How low can the lattice energy of rigid-ion LiNbN₂ be, over all crystal structures?

Ions are modelled as classical hard spheres with central point charges: Li⁺ of radius 0.75 Å, Nb⁵⁺ of radius 0.65 Å and N³⁻ of radius 1.45 Å. Two ions that don't overlap have the energy Z_i Z_j/r, with r in Å, so the unit is e²/(4πε₀ Å), about 14.4 eV. The radii only define a model, which needn't reproduce a real compound. Bound E₀, the infimum of the Ewald energy per formula unit over all periodic arrangements with the composition LiNbN₂, at any density and with any cell.

Bounds are rounded outwards (lower ones down, upper ones up). Gaps come from the printed bounds.

Onsager spreads each charge over its ion's surface. By Newton's theorem no pair energy changes, and the total with the self-energies Z²/(2R) is a nonnegative field energy. So E₀ ≥ −(1/0.75 + 25/0.65 + 18/1.45)/2 ≈ −(1.3333 + 38.4615 + 12.4138)/2 ≥ −26.11. Shells of like sign may overlap, since that only lowers their repulsion. So the cations' shells can grow by δ if the anions' shrink by δ. The best δ solves 1/(0.75 + δ)² + 25/(0.65 + δ)² = 18/(1.45 − δ)², and δ = 0.49 gives E₀ ≥ −(1/1.24 + 25/1.14 + 18/0.96)/2 ≈ −(0.8065 + 21.9298 + 18.75)/2 ≥ −20.75.

The contact distances are Li–Li 1.5, Li–Nb 1.4, Li–N 2.2, Nb–Nb 1.3, Nb–N 2.1, N–N 2.9, and the radius ratios are 0.52 and 0.45. Each structure type (or its antitype) below has its free parameters tuned within a range and is shrunk until ions touch. Only the nearest shells are listed.
type | N around Li | N around Nb | touching, to 0.5% | volume (Å³) | E, at most
α-NaFeO₂ (c/a = 4.9) | 6 at 2.20, 2 at 3.64 | 6 at 2.10, 6 at 3.70 | Li–N, Nb–N, N–N | 39.9 | −16.83
γ-LiFeO₂ (c/a = 2.1) | 4 at 2.20, 2 at 2.51 | 2 at 2.10, 4 at 2.20 | Li–N, Nb–N, N–N | 44.3 | −16.73
chalcopyrite (c/a = 2.1) | 4 at 2.21, 4 at 3.99 | 4 at 2.10, 4 at 4.04 | Li–N, Nb–N | 61.2 | −15.96
The first is R-3m (hexagonal axes) with a = 3.042 and c/a = 4.904, Li at (0, 0, 0), Nb at (0, 0, 1/2), N at (0, 0, 0.244).
The α-NaFeO₂ type lies 3.92 above the better smearing bound. No shells overlap in it, so all of that is field energy.

More generally, replace each pair energy by a smooth h_ij(r) that is no larger beyond contact. If the matrix of Fourier transforms ĥ_ij(k) is positive semidefinite, the sum of h over all pairs and self-pairs is a sum of squares over k, so E₀ ≥ −[h_LiLi(0) + h_NbNb(0) + 2h_NN(0)]/2. A semidefinite program takes h_ij as a Gaussian-smoothed pair energy plus a polynomial in r² times a Gaussian, and interval arithmetic verifies it. Its dual is the relaxed optimum, a set of neighbour shells (uncertified, and counted only above 0.02 neighbours) that no crystal need have. Gaps are relative to the best lattice energy found.
method | N touching Li | N touching Nb | h_LiLi(0), h_NbNb(0), h_NN(0) | lower bound | gap | seconds (per Gaussian width)
ionic radii | – | – | 1.333, 38.462, 6.207 | −26.11 | 55% | –
shifted radii | – | – | 0.806, 21.930, 9.375 | −20.75 | 23% | –
degree 3 | 1.6 | 8.43 | 0.654, 17.411, 9.343 | −18.38 | 9.2% | 1.7
degree 7 | 1.44 | 7.55 | 0.618, 16.481, 9.356 | −17.91 | 6.4% | 4.7
degree 15 | 1.44 | 7.43 | 0.620, 16.533, 9.280 | −17.86 | 6.1% | 5.2
degree 23 | 1.45 | 7.43 | 0.620, 16.536, 9.277 | −17.86 | 6.1% | 11
So −17.86 ≤ E₀ ≤ −16.83.

nearest shells | relaxed optimum | α-NaFeO₂ type
Li around Li | 10.3 at 3.51, 0.083 at 4.32 | 6 at 3.04, 12 at 5.27
Nb around Li | 0.55 at 3.41, 2.7 at 5.58 | 6 at 3.04, 6 at 4.30
N around Li | 1.45 at 2.20, 2.22 at 3.80 | 6 at 2.20, 2 at 3.64
Nb around Nb | 12.7 at 3.31, 1.08 at 4.09 | 6 at 3.04, 12 at 5.27
N around Nb | 7.43 at 2.10, 12.8 at 3.69 | 6 at 2.10, 6 at 3.70
N around N | 12.2 at 2.90, 10.5 at 4.34 | 3 at 2.90, 6 at 3.04
Without the hard cores between like charges, the bound falls to −18.52, and the optimum has N–N pairs at 2.51.